H₂⁺ at a bond length of 1 in a spheroidal cavity: a two-sided bound from Temple's inequality, and the terms that raise the lower bound

An electron moves around two fixed nuclei on the z axis: A, of charge 1, at z = −0.5, and B, of charge 1, at z = 0.5. Its distances are a from A and b from B. A hard wall confines it to a + b ≤ 4. E is the ground-state energy. In atomic units, without the constant Coulomb energy between A and B,
  H = −∇²/2 + V, with V = −1/a − 1/b.
The task is to bound E from both sides, without a basis set. Proved bounds are rounded outwards at each step, starting from unrounded values. The window and the final percentages come from the printed energies, and a number after “at most” is rounded up.

Use the prolate spheroidal coordinates λ = a + b and μ = a − b, and let p = λ² − μ², so that 1 ≤ λ ≤ 4, −1 ≤ μ ≤ 1 and V = −4λ/p. The lowest state is unique and has no nodes, so it is a function of λ and μ that is even in μ. With Δ = ∇²,
  |∇λ|² = 4(λ² − 1)/p, |∇μ|² = 4(1 − μ²)/p, ∇λ·∇μ = 0, Δλ = 8λ/p, Δμ = −8μ/p.

Let E₁ be the next level among states of this form, or the start of their continuum if there is none. On these states (H − E)(H − E₁) ≥ 0, as no level lies between. For a trial state with mean ⟨H⟩ < E₁ and variance σ² = ⟨H²⟩ − ⟨H⟩², that gives
  ⟨H⟩ − σ²/(E₁ − ⟨H⟩) ≤ E ≤ ⟨H⟩ (Temple's inequality).
E₁ may be replaced by a proved lower bound that is still above ⟨H⟩, but not by a variational estimate, which is too high. So first bound E₁ from below.

Share the kinetic energy between K = −κ∇²/2 − 1/a − 1/b and L = −η²∇²/2, with κ + η² = 1.
Take K first, without the wall. In every state of this symmetry ⟨1/a⟩ = ⟨1/b⟩, so both nuclei may be put at A. Dropping the condition on parity can then only lower each level. The result is hydrogen-like, with levels −2/(κn²), and among all states with this angular momentum about the axis there is one with n = 1 below those with n = 2. So its two lowest levels are at least K₀ = −2/κ and K₁ = −1/(2κ).
Now take L. The spheroid lies inside a sphere of radius 2, which has lower levels. The kinetic energy's levels are η²j²/8, where for the two lowest of this symmetry j is the first zero of the Bessel function of order 1/2 (j² > 9.86) or 5/2 (j² > 33.21). So its two lowest levels are at least L₀ = 1.232η² and L₁ = 4.151η².
By Weyl's inequality, E₁ is at least K₁ + L₀ and at least K₀ + L₁. Scan η from 0 to 0.95 in steps of 0.05. Some of the results, including the best, are:
  η | K₁ + L₀ | K₀ + L₁
  0 | −0.50 | −2.00
  0.3 | −0.44 | −1.83
  0.6 | −0.34 | −1.64
  0.9 | −1.64 | −7.17
The best is η = 0.6, which proves E₁ ≥ −0.34.

So use E₁ ≥ −0.34. Now take ψ = wP exp(−S), where w = 4 − λ vanishes on the wall. For any function g,
  H(g exp(−S)) = (Wg + ∇S·∇g − Δg/2) exp(−S), with W = V + ΔS/2 − |∇S|²/2.
The variance is the mean square of Hψ/ψ − ⟨H⟩, the deviation of the local energy. Each round shows how much of it lies in a few regions, but chooses its term by scanning a fixed list of 13 terms for P and 3 for S. A constant in a denominator is tried at two values, and the better is used. Terms are ranked by the lower bound that they give. The best term, one of the next four, the one with the lowest ⟨H⟩ and a few drawn at random are shortlisted and optimized more thoroughly, and the best of them is kept. A large variational calculation, which is no part of the proof, is done first to set the regions and the constants, to measure gains and to judge when to stop.
The tables below are only computed. Those of the shortlists use unrounded values, and leave out near-ties with the best. For each state that is kept, P is optimized again after S is rounded, and ⟨H⟩ and σ² are enclosed by quadrature with rigorous error bounds.

Start with S = 0.47λ and P = 1.
Then ⟨H⟩ ≈ −1.2369 and σ² ≤ 0.108. Temple's correction is at most 0.108/0.896 ≤ 0.121, which proves −1.358 ≤ E ≤ −1.236.

Round 1. Of four regions, which may overlap, those with the most variance are:
  region | probability | share of σ² | mean deviation there
  min(a, b) < 0.29 | 8% | 50% | −0.47
  λ < 1.14 | 9% | 41% | 0.05
  λ > 2.82 | 7% | 27% | −0.43
With all the parameters optimized again for each shortlisted term:
  term | its coefficient | ⟨H⟩ | σ² | lower bound
  λ²μ² in P | 0.045 | −1.23894 | 0.0730 | −1.3201
  μ² in P | 0.12 | −1.24473 | 0.0220 | −1.2691
  1/(3 + λ + μ) + 1/(3 + λ − μ) in P | −8.8 | −1.24509 | 0.0120 | −1.2583
  λ³ in P | 0.0079 | −1.23969 | 0.0703 | −1.3178
  λ in P | no gain (meaning under about 1% of what is left to gain)
Keep 1/(3 + λ + μ) + 1/(3 + λ − μ) in P. Rounded, S = 0.14λ and P = 1 − 9(1/(3 + λ + μ) + 1/(3 + λ − μ)).
Then ⟨H⟩ ≈ −1.24509 and σ² ≤ 0.0121. Temple's correction is at most 0.0121/0.905 ≤ 0.0134, which proves −1.2585 ≤ E ≤ −1.2450.

Round 2. Of four regions, which may overlap, those with the most variance are:
  region | probability | share of σ² | mean deviation there
  min(a, b) < 0.29 | 8% | 19% | −0.13
  λ > 2.82 | 8% | 51% | −0.08
  μ² < 0.0058 | 8% | 7% | 0.062
With all the parameters optimized again for each shortlisted term:
  term | its coefficient | ⟨H⟩ | σ² | lower bound
  λμ⁴ in P | −0.054 | −1.245553 | 0.00918 | −1.25569
  1/(1 + λ + μ) + 1/(1 + λ − μ) in P | −0.18 | −1.245066 | 0.0108 | −1.2570
  λ³ in P | −0.0018 | −1.245884 | 0.00245 | −1.24859
  λ in P | −0.062 | −1.245447 | 0.00600 | −1.25208
  μ² in P | 1.9 | −1.245749 | 0.00619 | −1.25259
Keep λ³ in P. Rounded, S = 0.04λ and P = 1 − 5(1/(3 + λ + μ) + 1/(3 + λ − μ)) − 0.0018λ³.
Then ⟨H⟩ ≈ −1.245816 and σ² ≤ 0.00256. Temple's correction is at most 0.00256/0.905 ≤ 0.00283, which proves −1.24865 ≤ E ≤ −1.24581.

Round 3. Of four regions, which may overlap, those with the most variance are:
  region | probability | share of σ² | mean deviation there
  min(a, b) < 0.29 | 8% | 38% | −0.04
  λ < 1.14 | 8% | 28% | −0.014
  μ² < 0.0058 | 8% | 7% | 0.026
With all the parameters optimized again for each shortlisted term:
  term | its coefficient | ⟨H⟩ | σ² | lower bound
  1/(3 + λ) in P | −1.0 | −1.245923 | 0.00189 | −1.24800
  μ⁶ in P | 0.0058 | −1.245908 | 0.00213 | −1.24826
  λ² in P | 0.0093 | −1.245884 | 0.00215 | −1.24826
  λμ² in P | −0.0079 | −1.245987 | 0.00216 | −1.24837
  1/(1 + λ + μ) + 1/(1 + λ − μ) in P | 0.065 | −1.245993 | 0.00112 | −1.24723
Keep 1/(1 + λ + μ) + 1/(1 + λ − μ) in P. Rounded, S = 0.03λ and P = 1 − 4.7(1/(3 + λ + μ) + 1/(3 + λ − μ)) − 0.00197λ³ + 0.06(1/(1 + λ + μ) + 1/(1 + λ − μ)).
Then ⟨H⟩ ≈ −1.245999 and σ² ≤ 0.00113. Temple's correction is at most 0.00113/0.905 ≤ 0.00125, which proves −1.24725 ≤ E ≤ −1.24599.

Round 4. Of four regions, which may overlap, those with the most variance are:
  region | probability | share of σ² | mean deviation there
  min(a, b) < 0.29 | 8% | 14% | −0.029
  λ > 2.82 | 8% | 28% | −0.036
  μ² < 0.0058 | 8% | 9% | 0.024
With all the parameters optimized again for each shortlisted term:
  term | its coefficient | ⟨H⟩ | σ² | lower bound
  λμ⁴ in P | −0.0056 | −1.2460833 | 7.82×10⁻⁴ | −1.246947
  μ² in P | −0.041 | −1.2461702 | 1.95×10⁻⁴ | −1.246386
  λ² in P | −0.015 | −1.2461489 | 2.65×10⁻⁴ | −1.246441
  μ⁴ in P | −0.0093 | −1.2460489 | 8.69×10⁻⁴ | −1.247008
  λ²μ² in P | −0.0014 | −1.2460752 | 8.80×10⁻⁴ | −1.247046
  1/λ in P | 0.025 | −1.2459763 | 0.00111 | −1.24720
Keep μ² in P. Rounded, S = 0.09λ and P = 1 − 5.5(1/(3 + λ + μ) + 1/(3 + λ − μ)) − 0.00215λ³ + 0.143(1/(1 + λ + μ) + 1/(1 + λ − μ)) − 0.042μ².
Then ⟨H⟩ ≈ −1.2461709 and σ² ≤ 2.00×10⁻⁴. Temple's correction is at most 2.00×10⁻⁴/0.906 ≤ 2.21×10⁻⁴, which proves −1.246392 ≤ E ≤ −1.246170.

Round 5. Of four regions, which may overlap, those with the most variance are:
  region | probability | share of σ² | mean deviation there
  min(a, b) < 0.29 | 8% | 50% | 0.017
  λ < 1.14 | 8% | 49% | 0.020
  λ > 2.82 | 8% | 17% | −0.015
With all the parameters optimized again for each shortlisted term:
  term | its coefficient | ⟨H⟩ | σ² | lower bound
  λ² in P | −0.027 | −1.2461756 | 5.13×10⁻⁵ | −1.246232
  λμ² in P | no gain
  1/λ² in P | 0.023 | −1.2461710 | 1.16×10⁻⁴ | −1.246299
Keep λ² in P. Rounded, S = 0.4λ and P = 1 + 0.32(1/(3 + λ + μ) + 1/(3 + λ − μ)) + 0.008λ³ + 0.006(1/(1 + λ + μ) + 1/(1 + λ − μ)) + 0.114μ² − 0.0263λ².
Then ⟨H⟩ ≈ −1.24617553 and σ² ≤ 5.25×10⁻⁵. Temple's correction is at most 5.25×10⁻⁵/0.906 ≤ 5.80×10⁻⁵, which proves −1.2462336 ≤ E ≤ −1.2461755.
Only five rounds were planned, so stop here.

The window is 5.8×10⁻⁵ wide. The large variational calculation gives E ≈ −1.2461774 and E₁ ≤ 2.49 (computed). So 97% of the window lies below E, and a better bound on E₁ could cut Temple's correction by at most 76%.